Stability against breakup of a biexciton with hole mass 5 and electron mass 1 in a plane

Four point charges move in a continuous plane, with H = Σ pᵢ²/2mᵢ + Σᵢ<ⱼ qᵢqⱼ/rᵢⱼ and ħ = 1. Particles 1 to 4 have charges +1, +1, −1, −1 and masses 5, 5, 1, 1. E is the bottom of the spectrum, at zero total momentum, with identical particles symmetric in space. Labels such as 13 name groups of particles. Is there a bound state, and by how much?

All bounds are rounded outwards (lower ones down, upper ones up), with T and the required −V rounded up. Percentages come from the printed numbers and, except the first trial function's, are rounded down.

By the HVZ theorem the continuum starts at the lowest breakup into two fragments. A trial energy proves binding only against lower bounds on those. A fragment with no attraction counts as 0, and a pair with attraction −g/r and ν = 1/mᵢ + 1/mⱼ has −2g²/ν. Triples are bounded below by a verified local energy (Barta) or by their pairs. Upper bounds come from Gaussians or from their own breakups. Rounded outwards:
13, 14, 23, 24: g = 1, ν = 1.2, energy [−1.6667, −1.6666]
123, 124: [−1.9795, −1.9627], at least 17% below its pair 13
134, 234: [−1.8700, −1.8573], at least 11% below its pair 13

The breakups, up to symmetry, are:
fragments | their charges | energy
13 + 24 | 0, 0 | [−3.3334, −3.3332]
123 + 4 | +1, −1 | [−1.9795, −1.9627]
134 + 2 | −1, +1 | [−1.8700, −1.8573]
12 + 34 | +2, −2 | 0
The lowest is 13 + 24.

A first trial function is exp(−Σ aᵢⱼrᵢⱼ²), with a₁₃ = a₁₄ = a₂₃ = a₂₄ = 0.47 and the rest zero. Its kinetic energy is Σaν ≈ (4 × 0.47 × 1.2) ≈ 2.26. Each ⟨1/r⟩ is √(2π/Ω), where Ω is the pair's resistance in a network of conductances aᵢⱼ: Ω₁₂ = 2.128, Ω₁₃ = Ω₁₄ = Ω₂₃ = Ω₂₄ = 1.596, Ω₃₄ = 2.128. The potential energy is 1.718 − 4 × 1.984 + 1.718 ≈ −4.50. The total, about −2.24, is 33% short of −3.3334.

Sums of such Gaussians, symmetrized and with every aᵢⱼ locally optimized as a random search adds terms, under a growing cap on their widths, give in ball arithmetic the upper bounds U. Margins are relative, and rounded down.
Gaussians | U | margin below −3.3334 | seconds
1 | −3.06 | −8.21% | 0.02
3 | −3.55 | 6.49% | 0.08
8 | −3.73 | 11.8% | 0.3
20 | −3.7681 | 13.0% | 1
60 | −3.7738 | 13.2% | 3.0
200 | −3.7741 | 13.2% | 12

U first passes −3.3334 with three Gaussians. The system is bound, by at least 0.440. A separate splitting of H into triples gives E ≥ −4.563, so the binding energy is at most 1.23.

In the last trial state (⟨1/r⟩ is rounded so as to raise the energy, and ⟨r⟩ is uncertified):
pairs | qᵢqⱼ | ⟨1/r⟩ | ⟨r⟩ | ⟨r⟩ of the pair alone
12 | +1 | 1.5867 | 0.866 | –
13, 14, 23, 24 | −1 | 2.6654 | 0.752 | 0.600
34 | +1 | 1.5269 | 1.03 | –
Its potential energy is thus V ≤ −7.5480, and its kinetic energy is found to be T ≤ 1.9100/m₁ + 1.9100/m₂ + 1.5052/m₃ + 1.5052/m₄. For other masses the same state, best dilated, gives E ≤ −V²/(4T). That proves binding if it's below each breakup whose fragments don't have opposite charges, since a 1/r tail binds any that do. For example:
change | T | E ≤ | those breakups ≥ | verdict
m₁ × 0.8 | 3.8699 | −3.680 | −3.267 (13 + 24) | bound
m₁ × 1.25 | 3.6980 | −3.851 | −3.391 (13 + 24) | bound
m₃ × 0.8 | 4.1507 | −3.431 | −3.046 (13 + 24) | bound
m₃ × 1.25 | 3.4734 | −4.100 | −3.667 (13 + 24) | bound
m₁ and m₂ × 0.8 | 3.9654 | −3.591 | −3.200 (13 + 24) | bound
m₁ and m₂ × 1.25 | 3.6216 | −3.932 | −3.449 (13 + 24) | bound
m₃ and m₄ × 0.8 | 4.5270 | −3.146 | −2.759 (13 + 24) | bound
m₃ and m₄ × 1.25 | 3.1724 | −4.489 | −4.000 (13 + 24) | bound
At the original masses it's enough that −V ≥ 7.0942 > √(4 × 3.7744 × 3.3334). The repulsions add up to at most 3.114 and can only raise thresholds, so they could all be 14% stronger.